Stability against breakup of charges (−2, +3, +3, −2, −2) of masses (3, 1.5, 1.5, 1.5, 1)

Five point charges move in continuous three-dimensional space, with H = Σ pᵢ²/2mᵢ + Σᵢ<ⱼ qᵢqⱼ/rᵢⱼ and ħ = 1. Particles 1 to 5 have charges −2, +3, +3, −2, −2 and masses 3, 1.5, 1.5, 1.5, 1. E is the bottom of the spectrum, at zero total momentum, with identical particles symmetric in space. Labels such as 12 name groups of particles. Is there a bound state, and by how much?

All bounds are rounded outwards (lower ones down, upper ones up). Percentages come from the printed numbers and, except the first trial function's, are rounded down.

By the HVZ theorem the continuum starts at the lowest breakup into two fragments. A trial energy proves binding only against lower bounds on those. A fragment with no attraction counts as 0, and a pair with attraction −g/r and ν = 1/mᵢ + 1/mⱼ has −g²/(2ν). Triples are bounded below by a verified local energy (Barta) or by their pairs, and quadruples by a splitting into triples. Upper bounds come from Gaussians or from their own breakups. Rounded outwards:
12, 13: g = 6, ν = 1, energy −18
24, 34: g = 6, ν = 4/3, energy −13.5
25, 35: g = 6, ν = 5/3, energy −10.8
123: [−18.025, −18.000], not shown to be below its pair 12
124, 134: [−21.250, −21.196], at least 17% below its pair 12
125, 135: [−20.104, −20.056], at least 11% below its pair 12
234: [−13.531, −13.500], not shown to be below its pair 24
235: [−10.818, −10.800], not shown to be below its pair 25
245, 345: [−16.122, −16.034], at least 18% below its pair 24
1234: [−35.529, −31.500]
1235: [−32.142, −28.800]
1245, 1345: [−22.078, −21.196]
2345: [−26.663, −24.300]

The breakups, up to symmetry, are:
fragments | their charges | energy
245 + 13 | −1, +1 | [−34.122, −34.034]
125 + 34 | −1, +1 | [−33.604, −33.556]
124 + 35 | −1, +1 | [−32.050, −31.996]
1234 + 5 | +2, −2 | [−35.529, −31.500]
1235 + 4 | +2, −2 | [−32.142, −28.800]
2345 + 1 | +2, −2 | [−26.663, −24.300]
1245 + 3 | −3, +3 | [−22.078, −21.196]
123 + 45 | +4, −4 | [−18.025, −18.000]
234 + 15 | +4, −4 | [−13.531, −13.500]
235 + 14 | +4, −4 | [−10.818, −10.800]
145 + 23 | −6, +6 | 0
The threshold is in [−35.529, −34.034]. If the lowest breakup has oppositely charged fragments, their 1/r tail binds them. Here every breakup is of that type. So the system is bound whatever a trial function gives.

A first trial function is exp(−Σ aᵢⱼrᵢⱼ²), with a₁₂ = a₁₃ = 3.5, a₂₄ = a₃₄ = 2.1, a₂₅ = a₃₅ = 1.2 and the rest zero. Its kinetic energy is (3/2)Σaν ≈ (3/2)(2 × 3.5 × 1 + 2 × 2.1 × 4/3 + 2 × 1.2 × 5/3) ≈ 24.9. Each ⟨1/r⟩ is √(8/(πΩ)), where Ω is the pair's resistance in a network of conductances aᵢⱼ: Ω₁₂ = Ω₁₃ = 0.2164, Ω₁₄ = 0.3810, Ω₁₅ = 0.5595, Ω₂₃ = 0.2941, Ω₂₄ = Ω₃₄ = 0.3116, Ω₂₅ = Ω₃₅ = 0.4902, Ω₄₅ = 0.6548. The potential energy is −12 × 3.430 + 4 × 2.585 + 4 × 2.133 + 9 × 2.943 − 12 × 2.859 − 12 × 2.279 + 4 × 1.972 ≈ −49.6. The total, about −24.7, is 30% short of −35.529.

Sums of such Gaussians, symmetrized and with every aᵢⱼ locally optimized as a random search adds terms, under a growing cap on their widths, give in ball arithmetic the upper bounds U. Margins are relative, and rounded down.
Gaussians | U | margin below −35.529 | below −34.034 (no proof) | seconds
1 | −29.2 | −17.9% | −14.3% | 0.03
4 | −34.3 | −3.46% | 0.781% | 0.2
12 | −36.4 | 2.45% | 6.95% | 0.5
35 | −37.273 | 4.90% | 9.51% | 1.7
100 | −37.488 | 5.51% | 10.1% | 5.5
300 | −37.530 | 5.63% | 10.2% | 32

U first passes −35.529 with 12 Gaussians. The system is bound, by at least 2.00. A separate splitting of H into triples gives E ≥ −49.55, so the binding energy is at most 15.6.

In the last trial state (⟨1/r⟩ is rounded so as to raise the energy, and ⟨r⟩ is uncertified):
pairs | qᵢqⱼ | ⟨1/r⟩ | ⟨r⟩ | ⟨r⟩ of the pair alone
12, 13 | −6 | 4.2175 | 0.387 | 0.250
14 | +4 | 2.5448 | 0.515 | –
15 | +4 | 2.2159 | 0.593 | –
23 | +9 | 2.2898 | 0.548 | –
24, 34 | −6 | 3.3432 | 0.457 | 0.333
25, 35 | −6 | 2.6711 | 0.555 | 0.417
45 | +4 | 2.0176 | 0.642 | –